Weighted clusters for the spin-1/2 ring-exchange model on the frustrated bilayer kagome lattice, J = (1, 1, 0.3), K = 0.5

Spins 1/2 sit on the infinite frustrated bilayer kagome lattice. Its 2D cell has six sites (A1 to A6), and A3(−1,1) is A3 shifted by (−1,1) cells. Each cell's 27 bonds form three symmetry classes:
class 1, J₁ = 1: A1–A3, A1–A3(−1,1), A1–A5, A1–A5(0,1), A2–A4, A2–A4(1,−1), A2–A6, A2–A6(1,0), A3–A5, A3–A5(1,0), A4–A6, A4–A6(0,1) (in a layer, making separate nets)
class 2, J₂ = 1: A1–A4, A2–A3, A5–A6 (rungs, making dimers)
class 3, J₃ = 0.3: A1–A2, A1–A2(−1,1), A1–A6, A1–A6(0,1), A2–A5, A2–A5(1,0), A3–A4, A3–A4(1,−1), A3–A6, A3–A6(1,0), A4–A5, A4–A5(0,1) (diagonals between the layers, making a connected net)
H = Σ J Sᵢ·Sⱼ + K Σ R counts each bond once, with K = 0.5 and ħ = 1. Each cell has a term R on the rings A1–A2(−1,1)–A3(−1,1)–A4, A1–A2–A3–A4, A1–A4–A5–A6, A1–A4–A5(0,1)–A6(0,1), A2–A3–A6–A5 and A2–A3–A6(1,0)–A5(1,0). It is the cyclic permutation of the four spins plus its inverse. Bound the ground-state energy per site, e.

Bounds are rounded outwards (lower ones down, upper ones up). Gaps and percentages come from the printed numbers.

Let c₁, c₂, c₃ be the means of ⟨S·S⟩ over each class and r that of ⟨R⟩ over the rings. Then e = 2c₁ + 0.5 c₂ + 0.6 c₃ + 0.5 r. One bond has S·S = −3/4, 1/4 at total spin 0, 1, with levels −0.75, 0.25 in classes 1 and 2; −0.225, 0.075 in class 3. R lies between −2 and 2. Term by term, e ≥ −(5/2) × 0.75 − 2 × 0.225 − 1 = −3.3250.

Any state bounds e from above. These repeat a unit along the given cell vectors, perhaps with commuting or disjoint gates on top, so that interval arithmetic can evaluate them on the infinite lattice.
optimized unit | repeated by | e ≤
six unentangled spins | (1,0) (0,1) | −0.4056
one 12-site cluster | (1,0) (1,−2) | −0.8853
two 12-site clusters joined by two 4-site and four 3-site gates | (2,0) (0,2) | −0.9100

For Anderson's cluster bound, spread one cell's total couplings, 12 for c₁, 3 for c₂, 3.6 for c₃ and 3 for r, over the matching terms in a cluster, to make an operator W. Averaged over its symmetry copies, ⟨W⟩ = 6e in the ground state, so e ≥ λ/6 for its lowest eigenvalue λ. The weights can be tuned, and other terms added with weights that cancel over equivalent places, since neither changes that average. These are six of 50 clusters tried with tuned weights, each the best trade-off of bound and simplicity in its size range, except II, picked as a weaker contrast:
I, a tetrahedron with two of its ten neighbours: A1, A2, A3, A4, A5, A5(0,1)
II, a 6-site simplex: A1, A2, A3, A4, A5, A6
III, A1 with seven of its nine neighbours: A1, A3(−1,1), A5(0,1), A4, A2(−1,1), A6(0,1), A3, A2
IV, a class-2 bond with its eight neighbours: A1, A4, A2, A3, A5, A6, A5(0,1), A6(0,1), A2(−1,1), A3(−1,1)
V, A1 with its nine neighbours and three further sites: A1, A3(−1,1), A5(0,1), A4, A2(−1,1), A6(0,1), A3, A5, A2, A6, A3(−1,0), A1(0,−1), A2(−1,0)
VI, a class-2 bond with its eight neighbours and four further sites: A1, A4, A2(−1,1), A3(−1,1), A5(0,1), A6(0,1), A2, A3, A5, A6, A2(−1,0), A3(−1,0), A1(0,−1), A2(0,1)

The table has certified lower bounds on e, with the number of free weights in brackets. The gap is from a row's best bound to the best trial state's energy, relative to 1.0350, that state's depth below the infinite-temperature energy 0.125.
cluster | sites | bonds by class | equal weights | tuned weights | added pair terms | added four-site terms | gap | seconds
I | 6 | 5+2+5 | −1.6412 | −1.4769 (9) | none free | −1.4198 (18) | 49% | <0.1
II | 6 | 6+3+6 | −1.5155 | none free | none free | none free | 59% | <0.1
III | 8 | 8+4+8 | −1.4078 | −1.2503 (12) | none free | −1.2271 (48) | 31% | 0.2
IV | 10 | 12+5+12 | −1.3114 | −1.1345 (4) | none free | −1.1029 (13) | 19% | 0.8
V | 13 | 16+6+16 | −1.2521 | −1.1229 (41) | −1.1125 (71) | not run | 20% | 15
VI | 14 | 17+6+17 | −1.2386 | −1.1225 (43) | −1.1113 (81) | not run | 19% | 30
On IV, tuned weights close 44% of the gap from −1.3114, added pair terms none and added four-site terms 7.9%.

Number the sites of IV from 1 to 10. Each row's terms share its weight evenly.
for | terms | equal weight | mean in a ground state of that W | tuned weight
c₁ | 1–4, 1–5, 1–7, 1–10, 2–3, 2–6, 2–8, 2–9 | 8 | −0.084 | 10.81
c₁ | 3–6, 4–5, 7–10, 8–9 | 4 | −0.478 | 1.19
c₂ | 1–2 | 0.6 | −0.293 | 3.17
c₂ | 3–4, 5–6, 7–8, 9–10 | 2.4 | −0.187 | −0.17
c₃ | 1–3, 1–6, 1–8, 1–9, 2–4, 2–5, 2–7, 2–10 | 2.4 | −0.030 | 3.42
c₃ | 3–5, 4–6, 7–9, 8–10 | 1.2 | 0.037 | 0.18
r | 1–2–5–6, 1–2–7–8, 1–3–4–2, 1–9–10–2 | 2 | −1.374 | 2.9
r | 3–4–6–5, 9–10–8–7 | 1 | −1.886 | 0.1
Equal weights let c₁ be −0.478 on 3–6 but −0.084 on the equivalent 1–4. Tuning gives these two terms the weights 0.30 and 1.4, and both means become −0.156 in a mixture of the tuned W's lowest states. For total Sᶻ = 0, 1, 2, 3, 4, W's lowest levels are −6.8081, −6.8059, −6.8025, −6.4639, −4.8002, and no other sector goes below the least of them. With these rounded weights, interval Cholesky factorization proves W ≥ −6.8082, so e ≥ −1.1347. The table's −1.1345 comes from a separate certificate, with the weights tuned to seven decimals.

The best lower bound is the table's entry for IV with added four-site terms, whose certificate isn't printed. So −1.1029 ≤ e ≤ −0.9100, which is 0.5044 to 0.6973 below the unentangled state's −0.4056. Diagonalizing 18 sites with periods (1,1) (1,−2) gives an uncertified −1.0718.
uncertified mean | optimum of cluster IV | best trial state | difference × coefficient in e
c₁ | −0.1379 | −0.1144 | 0.0470
c₂ | −0.2457 | −0.2589 | −0.0066
c₃ | −0.0110 | 0.0083 | 0.0116
r | −1.3955 | −1.1136 | 0.1410
The last column adds up to 0.1930, which differs from cluster IV's gap of 0.1929 as its optimum's means are only approximate.

Retuning cluster V, without added terms, at other values of K gives these bounds, beside its uncertified means:
K | e ≥ | c₁ | c₂ | c₃ | r
−0.1 | −0.5470 | −0.14 | −0.63 | 0.11 | 0.17
0.1 | −0.6285 | −0.21 | −0.33 | 0.07 | −0.86
0.3 | −0.8527 | −0.17 | −0.25 | 0.01 | −1.28
0.7 | −1.4068 | −0.14 | −0.23 | −0.03 | −1.44
0.9 | −1.6965 | −0.13 | −0.22 | −0.04 | −1.46
1.3 | −2.2841 | −0.11 | −0.22 | −0.04 | −1.48
Used as a trial state at another K, the original ground state has energy e + (r)(K − 0.5), which can't be below that row's bound. Since e ≤ −0.9100, K = 1.3 gives r ≥ (−2.2841 + 0.9100)/0.8 ≥ −1.718 and K = 0.1 gives r ≤ (−0.6285 + 0.9100)/(−0.4) ≤ −0.703.